Onsager's lower bound for Ru²⁶⁺

Ru²⁶⁺ (argon-like ruthenium) has 18 electrons and a fixed nucleus, with H = Σᵢ(−½∇ᵢ² − 44/rᵢ) + W (continuum, nonrelativistic, atomic units), where W sums 1/rᵢⱼ over 153 pairs. Bound its lowest energy E by replacing W with a one-electron potential.

Bounds are rounded outwards (lower ones down, upper ones up). Gaps and percentages come from the printed numbers.

The Hartree–Fock determinant [Ne] 3s² 3p⁶ ¹S gives E ≤ −3997.7. Its repulsion, 677.4, is a spherical Hartree energy of 768.6 less X = 91.2 for exchange and self-interaction. Dropping W leaves hydrogenic shells with 2, 8 and 8 electrons, so E ≥ −44²(2/2 + 8/8 + 8/18) ≥ −4732.5.

Smear each electron into a unit cloud ∝ exp(−|x − xᵢ|²/s²). By Newton's theorem two clouds repel by at most 1/rᵢⱼ, and the 18 clouds minus any screening charge σ have positive Coulomb energy, a square that we drop. If σ is a sum of Gaussians with charges q and radii a,

W ≥ Σᵢu(rᵢ) − D,  u(r) = Σq erf(r/√(a² + s²))/r − 1/(√(2π)s),  D = ΣΣqq′/√(π(a² + a′²)).

The electrons are now independent, so E is at least the sum of the 18 lowest levels of −½∇² − 44/r + u, less D. One Gaussian, with q = 15.7, a = 0.15 and s = 0.063, makes u = 15.7 erf(r/√0.026469)/r − 1/(0.063√(2π)) and D = 15.7²/(0.15√(2π)) ≤ 655.57. Sturm counts bound the levels from below, per electron: 1s² −867.49, 2s² −162.00, 2p⁶ −156.65, 3s² −63.20, 3p⁶ −60.39, so E ≥ −3487.62 − 655.57 ≥ −4143.2.

Mean radii run from 0.035 to 0.37, so let each electron take, at each r, the allowed s that makes u largest. Each row refits the parameters (the first four rows start from the later ones), and its gap is measured from −3997.7.

Gaussians in σ | total charge | allowed widths | E ≥ | gap | gap/X | seconds
1 | 15.7 | 0.063 | −4143.2 | 145.5 | 1.60 | 0.7
3 | 18 | 0.058 | −4125.7 | 128.0 | 1.40 | 0.6
3 | 18.08 | 0.041, 0.12 | −4094.6 | 96.9 | 1.06 | 0.6
3 | 18 | 0.031, 0.058, 0.14 | −4086.6 | 88.9 | 0.975 | 0.5
1 | 14.9 | all | −4110.3 | 112.6 | 1.23 | 0.3
2 | 17.5 | all | −4081.4 | 83.7 | 0.918 | 0.4
3 | 18 | all | −4079.1 | 81.4 | 0.893 | 0.8
4 | 18 | all | −4079.1 | 81.4 | 0.893 | 0.8

Of the first row's gap, more Gaussians alone remove 12%, free widths alone 23%, and both 44%.

With the single width 0.058, (q, a) = (1.8, 0.064), (6.4, 0.11), (9.8, 0.3) gives D ≤ 684.99 and, per electron, the lower bounds 1s² −860.55, 2s² −161.30, 2p⁶ −155.12, 3s² −60.33, 3p⁶ −57.60, so E ≥ −3440.68 − 684.99 ≥ −4125.7.

The last row's (q, a) = (1.6, 0.033), (5.1, 0.089), (4.3, 0.19), (7, 0.36) gives D ≤ 722.89 (the unrounded sum of self-energies near 30.9, 117, 38.8, 54.3 and cross terms near 97.0, 40.3, 35.0, 118, 109, 83.4). At a few radii, with one term for each Gaussian and the smeared electron's self-energy last, adding the terms as rounded:

r | best s | u(r) | screened charge 44 − ru
0.02 | 0.024 | 41 + 61 + 25 + 22 − 17 = 132 | 41.4
0.05 | 0.033 | 27.8 + 55.5 + 24.6 + 21.7 − 12.1 = 117.5 | 38.1
0.1 | 0.050 | 15.7 + 42.5 + 22.7 + 21.2 − 8.0 = 94.1 | 34.6
0.2 | 0.088 | 8.0 + 24.9 + 17.7 + 19.4 − 4.5 = 65.5 | 30.9
0.5 | 0.21 | 3.20 + 10.18 + 8.49 + 12.74 − 1.90 = 32.71 | 27.6
1 | 0.47 | 1.60 + 5.08 + 4.28 + 6.88 − 0.85 = 16.99 | 27.0

Its lowest levels, beside those of the bare nucleus:

subshell | electrons | −44²/2n² | level ≥ | running sum
1s | 2 | −968 | −842.51 | −1685.02
2s | 2 | −242 | −159.06 | −2003.14
2p | 6 | −242 | −151.86 | −2914.30
3s | 2 | −108 | −57.27 | −3028.84
3p | 6 | −108 | −54.55 | −3356.14

So E ≥ −3356.14 − 722.89 ≥ −4079.1, and the gap of 81.4 is 2.0% of the upper bound's size and 12% of the repulsion. Deleting each Gaussian in turn, without refitting, costs 28, 122, 40 and 55.

Evaluating each step in the determinant splits the gap (uncertified):

source | first row | last row
smearing | 71.0 | 36.8
square: clouds about their mean | 55.8 | 43.7
square: that mean minus σ | 16.5 | 0.1
the rest: orbital relaxation, mesh and rounding | 2.2 | 0.8

The hole energy, u minus the potential of σ, stands in for exchange. Per electron:

orbital | ⟨r⟩ | s there | exchange | hole energy | ratio
1s | 0.035 | 0.028 | −15.1 | −23.0 | 1.5
2s | 0.15 | 0.068 | −5.52 | −9.73 | 1.8
2p | 0.13 | 0.061 | −5.44 | −11.0 | 2.0
3s | 0.37 | 0.16 | −2.37 | −4.42 | 1.9
3p | 0.36 | 0.15 | −2.10 | −4.65 | 2.2

Summed over the determinant's electrons, hole energies overshoot exchange by 16, 42 and 19 in shells n = 1, 2 and 3. The gap is 1.5 times the 3p orbital's binding energy, 53.1.